Sharing out the kinetic energy in H₁₄¹³⁺ as a twisted heptagonal prism

Nuclei 1–7 (charge 1) are at height z = 0.5, 1.15 from the z axis, at azimuths 45/7°, 405/7°, …, 315°; nuclei 8–14 (charge 1) are at height z = −0.5, 1.15 from the z axis, at azimuths −45/7°, 45°, …, 2115/7°. They are held fixed. An electron in ℝ³, at distances r₁, …, r₁₄ from them, has H = −½Δ − 1/r₁ − … − 1/r₁₄ in atomic units. How well do fragments of fewer than 14 nuclei bound its ground energy E from below?

Bounds are rounded outwards (lower ones down, upper ones up), and distances before "or more" down. Gaps, and the percentages of them closed, come from the printed bounds.

The point group D₇ makes all 14 sites equivalent. The distances are
site | to 1–14
1 | 0.998 (×2), 1.03, 1.26, 1.58, 1.80 (×2), 1.91, 2.19, 2.24 (×2), 2.39, 2.49

If H is an average of Hamiltonians with charges on fewer sites, E is at least the average of their ground energies, since H's ground state is a trial state for each of these fragments. If each fragment's weight is shared among its images under D₇, it's enough to match the total charge 14 on {1–14}. Single atoms do best with charge 14 each, which gives E ≥ −98. For more sites, a search with linear programs picks weights, and charges in steps of 1. Beyond pairs it skips some sets of sites, favouring the most spread out. Pairs are certified in spheroidal coordinates, larger fragments by Birman–Schwinger.

With nearest-neighbour pairs:
−½Δ − 7/r₁ − 7/r₂ (sites 0.998 apart) ≥ −31.80, weight 1
Its images average to H, so E ≥ −31.80.

With all pairs:
−½Δ − 7/r₁ − 7/r₁₂ (sites 2.49 apart) ≥ −27.31, weight 1
Its images average to H, so E ≥ −27.31.

With triples:
−½Δ − 4/r₁ − 4/r₄ − 4/r₁₃ (sites 2.24, 2.19, 1.91 apart) ≥ −12.17, weight 1/3
−½Δ − 5/r₁ − 5/r₄ − 5/r₁₃ ≥ −17.88, weight 2/3
The charges add up: (1/3)(12) + (2/3)(15) = 14 on {1–14}. So E ≥ −(1/3)(12.17) − (2/3)(17.88) ≥ −15.98.

With quadruples:
−½Δ − 3/r₁ − 3/r₄ − 3/r₁₀ − 3/r₁₄ (sites 2.24, 1.91, 1.58, 1.58, 2.39, 2.24 apart) ≥ −9.77, weight 1/2
−½Δ − 4/r₁ − 4/r₄ − 4/r₁₀ − 4/r₁₄ ≥ −14.85, weight 1/2
The charges add up: (1/2)(12) + (1/2)(16) = 14 on {1–14}. So E ≥ −(1/2)(9.77) − (1/2)(14.85) ≥ −12.31.

With quintuples:
−½Δ − 2/r₁ − 2/r₃ − 2/r₅ − 2/r₉ − 2/r₁₃ (sites 1.25 or more apart) ≥ −7.31, weight 1/5
−½Δ − 3/r₁ − 3/r₃ − 3/r₅ − 3/r₉ − 3/r₁₃ ≥ −12.23, weight 4/5
The charges add up: (1/5)(10) + (4/5)(15) = 14 on {1–14}. So E ≥ −(1/5)(7.31) − (4/5)(12.23) ≥ −11.25.

With sextuples:
−½Δ − 3/r₁ − 3/r₃ − 3/r₅ − 3/r₉ − 3/r₁₁ − 3/r₁₄ (sites 1.25 or more apart) ≥ −14.36, weight 1/3
−½Δ − 2/r₁ − 2/r₃ − 2/r₅ − 2/r₉ − 2/r₁₂ − 2/r₁₄ (sites 1.03 or more apart) ≥ −8.71, weight 2/3
The charges add up: (1/3)(18) + (2/3)(12) = 14 on {1–14}. So E ≥ −(1/3)(14.36) − (2/3)(8.71) ≥ −10.60.

All 14 nuclei together, with 15 Sturmian shells each, give −9.8984 ≤ E ≤ −9.8950 in 5.0 s. Gaps are measured from −9.8950.
fragments | site sets tried | lower | gap/(−E) | previous gap closed | added time
atoms | 1 | −98 | 890% | – | –
nearest-neighbour pairs | 1 | −31.80 | 221% | 75% | 50 ms
all pairs | 10 | −27.31 | 176% | 20% | 0.4 s
triples | 4 | −15.98 | 61% | 65% | 8.6 s
quadruples | 4 | −12.31 | 24% | 60% | 14 s
quintuples | 4 | −11.25 | 14% | 44% | 15 s
sextuples | 4 | −10.60 | 7.1% | 48% | 11 s

By weight, the chosen pairs are 2.49 apart, against 1.76 over all 91 pairs. Searching again without one pair and its equivalents takes −27.31 to −27.44 for {1,12}. The pair bound lets each fragment choose its own state, with these uncertified moments:
state | ⟨−½Δ⟩ | ⟨1/r⟩ at 1–14
{1,12}, charges 7, 7 | 24.5 | 3.70
all 14 | 1.2 | 0.790
On average they pay 24.5 of kinetic energy for 51.8 of attraction, where the real state pays 1.2 for 11.1.

The nuclei repel by at least 57.43, so the −31.80 from nearest-neighbour pairs, unlike the atoms' bound, puts this geometry above −0.5, the energy of hydrogen and 13 distant bare nuclei.